Effective mass along ∇z from the ground state's density, in a tetragonal lattice with space group P4₃2₁2

In the infinite continuum, H = −∇² + (∇²√ρ)/√ρ has ground state √ρ, where

ρ = 1 − 0.2 C₁ + 0.3 C₂
C₁ = sin x cos z − sin x sin z + sin y cos z + sin y sin z
C₂ = sin(x + y) cos z + sin(x − y) sin z

The coordinates are the phases of the reciprocal basis vectors, in which ∇² = ∂x² + ∂y² + 0.75∂z². For small k along ∇z the lowest band is φ|k|². Bound φ = m/m*, which is also a mean-field condensate's superfluid fraction at this density.

Bounds are rounded outwards (lower ones down, upper ones up). Percentages come from the printed numbers.

For periodic u, the state √ρ exp(iκ(z + u)) has energy κ²J, where J = ⟨ρ|∇(z + u)|²⟩ is a mean over the cell. The best u is exact to order κ², so φ = min J/0.75. Subdividing the cell proves 0.39 ≤ ρ ≤ 1.61, so φ ≥ 0.39. By Cauchy–Schwarz, any conserved current also gives a lower bound. A uniform one gives φ ≥ 1/⟨1/ρ⟩ ≥ 0.90, and straight streamlines (Leggett) the mean of each line's harmonic mean, φ ≥ 0.90. At fixed z, ρ averages to 1, so no u(z) improves on φ ≤ 1.

Any u has a residual r = ∇·ρ∇(z + u), and correcting it would lower J by exactly ⟨r (−∇·ρ∇)⁻¹ r⟩. Replacing ρ there by its extremes puts the minimum between J − R/0.39 and J − R/1.61, where R = ⟨r (−∇²)⁻¹ r⟩. These ten waves are needed, with −∇²f = tf:

wave | t | mean square
f₁ = sin x cos z + sin x sin z − sin y cos z + sin y sin z | 1.75 | 1
f₂ = sin(x + y) sin z − sin(x − y) cos z | 2.75 | 1/2
f₃ = cos x − cos y | 1 | 1
f₄ = cos x sin 2z + cos y sin 2z | 4 | 1/2
f₅ = cos 2x cos y − cos x cos 2y | 5 | 1/2
f₆ = sin x sin y sin 2z | 5 | 1/8
f₇ = cos 2x cos 2z − cos 2y cos 2z | 7 | 1/2
f₈ = sin 2x sin y cos 2z − sin x sin 2y cos 2z | 8 | 1/4
f₉ = cos 2x cos y sin 2z + cos x cos 2y sin 2z | 8 | 1/4
f₁₀ = sin 2x sin 2y sin 2z | 11 | 1/8

∇z·∇C₁ = −0.75 f₁ and ∇z·∇C₂ = −0.75 f₂. So u = 0 has r = 0.15 f₁ − 0.225 f₂ and R = 0.15²×1/1.75 + 0.225²×(1/2)/2.75 ≈ 0.02206, giving 0.924 ≤ φ ≤ 0.982. Next vary u in f₁ and f₂.

−∇·(C₁∇f₁) = 5 f₆ − (7/4) f₇
−∇·(C₂∇f₁) = (3/4) f₄ − f₅ + (7/4) f₈ − (7/4) f₉
−∇·(C₁∇f₂) = (1/2) f₃ + (5/4) f₄ + (3/2) f₅ + (9/4) f₈ − (9/4) f₉
−∇·(C₂∇f₂) = (7/4) f₇ + (11/4) f₁₀

With coefficients c₁ and c₂, J = 0.75 − 0.3 c₁ + 0.225 c₂ + 1.75 c₁² + 1.375 c₂². Near its minimum, u = 0.086 f₁ − 0.082 f₂ has J ≈ 0.72794 and
r = −0.0005 f₁ + 0.0005 f₂ − 0.0082 f₃ − 0.03985 f₄ + 0.0012 f₅ + 0.086 f₆ + 0.01295 f₇ − 0.08205 f₈ + 0.08205 f₉ + 0.06765 f₁₀.
Then R ≈ 0.000936 (its largest parts being 22% from f₉, 22% from f₈ and 21% from f₄), so 0.9673 ≤ φ ≤ 0.9699. The best u has the symmetry of ∇z·∇ρ, and all such waves up to a cutoff give:

symmetrized waves in u | J/0.75 ≤ | φ ≥ | φ ≤ | width/(1 − φ) | time
3 with t ≤ 2.75 | 0.9705 | 0.9675 | 0.9698 | 7.5% | 0.8 ms
7 with t ≤ 5 | 0.9700 | 0.9681 | 0.9696 | 4.9% | 0.7 ms
16 with t ≤ 9 | 0.96935 | 0.96900 | 0.96927 | 0.88% | 0.8 ms
38 with t ≤ 16 | 0.969208 | 0.969173 | 0.969200 | 0.088% | 1 ms
84 with t ≤ 26.75 | 0.9691934 | 0.9691902 | 0.9691927 | 0.0081% | 2 ms
186 with t ≤ 45.75 | 0.96919193 | 0.96919184 | 0.96919191 | 0.00023% | 3 ms

So 1.03178739 ≤ m*/m ≤ 1.03178748. Second order in ρ − 1 gives 1 − 0.02206/0.75, which is provably too high, by about 4.5% of 1 − φ. Along ∇x, φ lies in [0.9708, 0.9709], so that direction is lighter.

Changing the modulation gives:

ρ | second order | certified φ
1 − 0.1 C₁ + 0.15 C₂ | 0.9926 | [0.9925, 0.9926]
1 + 0.3 C₂ | 0.9877 | [0.9874, 0.9875]
1 − 0.2 C₁ | 0.9829 | [0.9825, 0.9826]